A moment bootstrap for the Kondo–Heisenberg model on the diamond chain at n = 1

Spin-½ electrons move on an infinite one-dimensional lattice with sites A, B and C in each cell. Each site i also has a localized spin ½, labelled i′. Each cell's bonds, with the far end's cell offset in brackets, are A–B, A–C, B–A(1), C–A(1). Coordination numbers are 4 for A, and 2 for B and C.

  H = Σ_bonds [−t T_ij + J′ S_i′·S_j′] + Σ_sites J_K S_i·S_i′,

with T_ij = Σ_σ (c†_iσ c_jσ + h.c.), q_i = n_i − 1 and S_i the spin at i. Here t = 1, J′ = 1 and J_K = 2. There is n = 1 electron per site, and e is the ground-state energy per site. Which families of operators raise the lower bound on e most?

Bounds on e are rounded outwards (lower ones down, upper ones up). Gaps and percentages come from the rounded bounds.

For any operators O_a, the matrix ⟨O_a† O_b⟩ is positive semidefinite. The expectation values (moments) of a ground state averaged over the symmetries of H, particle–hole included, obey this. So the least energy of all symmetric moments that do, and that have the given density, is a lower bound, which a sum of squares certifies. Sites are named by position, so B1 is site B of cell 1. The equations of motion
  [c↑(A1), H] = −[c↑(B0) + c↑(C0) + c↑(B1) + c↑(C1)] + (S(A1′)·σ c(A1))↑,
  [c↑(B0), H] = −[c↑(A0) + c↑(A1)] + (S(B0′)·σ c(B0))↑
suggest which O to try, with σ the Pauli matrices.

Positive density matrices on single bonds, kept throughout, give e ≥ −3.7895. At that optimum the amplitudes g = ⟨c†_i↑ c_j↑⟩ around the unprimed orbital of site A have Σg² = 4 × 0.480² ≈ 0.922, above Pauli's limit ⟨n↑⟩(1 − ⟨n↑⟩) = 0.500 × 0.500 ≈ 0.250. Operators are taken from windows: those of radius 0 to 4, counted in bonds, around the site A0 hold 1, 5, 7, 11 and 13 sites. Taking as O every c_i and c†_i in the largest window gives −2.8681. That optimum has Σg² = 4 × 0.2288² ≈ 0.209. The orbital is empty, spin up, spin down or doubly occupied with probabilities 0.0459, 0.4541, 0.4541 and 0.0459, for which Cauchy–Schwarz allows 0.4541(√0.0459 + √0.0459)² ≈ 0.083, so no state has these moments. Adding b_iσ = (2n_i,−σ − 1)c_iσ and S_i′ c_i gives −2.5500. With windows of radius 0, 1, 2, 3 and 4 this bound is −3.7895, −2.6429, −2.5886, −2.5556 and −2.5500.

Upper bounds come from trial states. Uncorrelated sites, filled at random so as to minimize just the on-site terms, have energy −1.5. A Fermi sea among frozen local spins (hardly any net spin) gives e ≤ −1.7681. Matrix-product states of bond dimension 16, 40 and 100 give e ≤ −2.1466, −2.1907 and −2.2044. A gap is the distance from a lower bound to −2.2044, relative to the energy −1.5 + 2.2044 = 0.7044 gained over the uncorrelated sites.

Each round now tries every remaining family and keeps the best. One-site operators fill the window of radius 2, and the others that of radius 1, which has 4 bonds. Here a pair i, j is a bond; l is two bonds from i. Adjoints and all spin components are included, and an index may be primed. A ground state also has ⟨[H, O]⟩ = 0, which is tried for number-conserving O of low degree whose equation needs no new moments. Each entry is the rise of the rounded lower bound, in percent of the distance 0.3456 from −2.5500 to the upper bound, and 0 stands for anything under 0.05.
family | new moments at first | round 1 | round 2 | round 3 | round 4 | round 5 | round 6
{n_i, n_i², S_i S_i′, S_i, c†_i c_j} | 80 | 6.8 | 2.5 | 0 | 5.0 | kept | kept
{c_i c_i, c_i c_j} | 12 | 0.1 | 0 | 0 | 0 | 0 | 0.5
q_i c_j | 39 | 1.0 | 0.3 | 0.3 | 0.1 | 0.2 | 0.3
S_i c_j | 115 | 7.9 | kept | kept | kept | kept | kept
c†_i c_j c_j | 39 | 1.2 | 0.5 | 0.4 | 0.2 | 0.2 | 0.4
S_i b_j | 115 | 1.2 | 5.5 | 1.4 | 0.8 | 0.5 | 0.4
c†_i c_l | 24 | 0 | 0 | 0 | 0 | 1.4 | kept
S_i c_l | 111 | 2.9 | 36.7 | kept | kept | kept | kept
S_i S_l | 93 | 0 | 25.8 | 8.3 | kept | kept | kept
⟨[H, O]⟩ = 0 | 0 | no equations | 0.4 | 0.2 | 0.1 | 0.1 | 0.1
Once S_i c_j is in, the gain from S_i c_l grows from 2.9% to 36.7%. Once S_i c_j is in, the gain from S_i S_l grows from 0% to 25.8%. Most of what S_i S_l offered in round 2 is also supplied by S_i c_l.

In the ladder each row adds to those above it. The last columns are some uncertified means at one optimum. Sums and limits use their unrounded values.
added | moments | largest matrix | seconds for this solve alone | lower bound | gap | S_i·S_i′ on A | S_i·S_i′ on B and C | T_ij | S_i′·S_j′ | Σg² | its Cauchy–Schwarz limit
bonds only | 33 | 10 | <0.1 | −3.7895 | 225% | −0.140 | −0.140 | 1.921 | −0.711 | 0.922 | 0.248
c_i | 36 | 13 | <0.1 | −2.8681 | 94% | −0.549 | −0.549 | 0.915 | −0.413 | 0.209 | 0.083
{b_i, S_i′ c_i} | 73 | 39 | <0.1 | −2.5500 | 49% | −0.251 | −0.407 | 0.836 | −0.544 | 0.175 | 0.238
S_i c_j | 188 | 55 | <0.1 | −2.5226 | 45% | −0.216 | −0.395 | 0.850 | −0.539 | 0.181 | 0.241
S_i c_l | 305 | 79 | 0.2 | −2.3956 | 27% | −0.246 | −0.436 | 0.823 | −0.415 | 0.169 | 0.236
S_i S_l | 389 | 79 | 0.3 | −2.3669 | 23% | −0.274 | −0.493 | 0.794 | −0.351 | 0.157 | 0.233
{n_i, n_i², S_i S_i′, S_i, c†_i c_j} | 511 | 79 | 0.4 | −2.3495 | 21% | −0.267 | −0.484 | 0.802 | −0.343 | 0.161 | 0.234
c†_i c_l | 531 | 79 | 0.5 | −2.3445 | 20% | −0.275 | −0.488 | 0.798 | −0.335 | 0.159 | 0.232
{c_i c_i, c_i c_j} | 534 | 79 | 0.5 | −2.3427 | 20% | −0.276 | −0.488 | 0.797 | −0.334 | 0.159 | 0.231
all the others at once | 811 | 111 | 0.8 | −2.3395 | 19% | −0.280 | −0.490 | 0.792 | −0.333 | 0.157 | 0.232
A spin with four neighbours has Σ_j S_i·S_j ≥ −1.5. In the row 'c_i', the unprimed orbital of site A holds a spin with probability 0.908, which allows −1.362, yet the sum is −1.375. The later rows respect this to 0.01 on that orbital.

From the bound −2.3427 after round 6, leaving out c_i costs 0.1390; {b_i, S_i′ c_i} costs 0.1186; S_i c_j costs 0.0585; S_i S_l costs 0.0525; S_i c_l costs 0.0390; {n_i, n_i², S_i S_i′, S_i, c†_i c_j} costs 0.0242; c†_i c_l costs 0.0068; {c_i c_i, c_i c_j} costs 0.0018.

The gap 0.1351 of the best bound splits among the terms of H by the difference of their uncertified means:
term | coefficient per site | mean in the bound | in the best trial state | part of the gap
S_i·S_i′ on A | 2/3 | −0.2797 | −0.3112 | −0.021
S_i·S_i′ on B and C | 4/3 | −0.4896 | −0.5000 | −0.014
T_ij | −4/3 | 0.7920 | 0.7450 | 0.063
S_i′·S_j′ | 4/3 | −0.3331 | −0.2527 | 0.107

Result: −2.3395 ≤ e ≤ −2.2044, a gap of 19%. The best mean-field energy found, −1.7681, is too high by 0.4363 to 0.5714.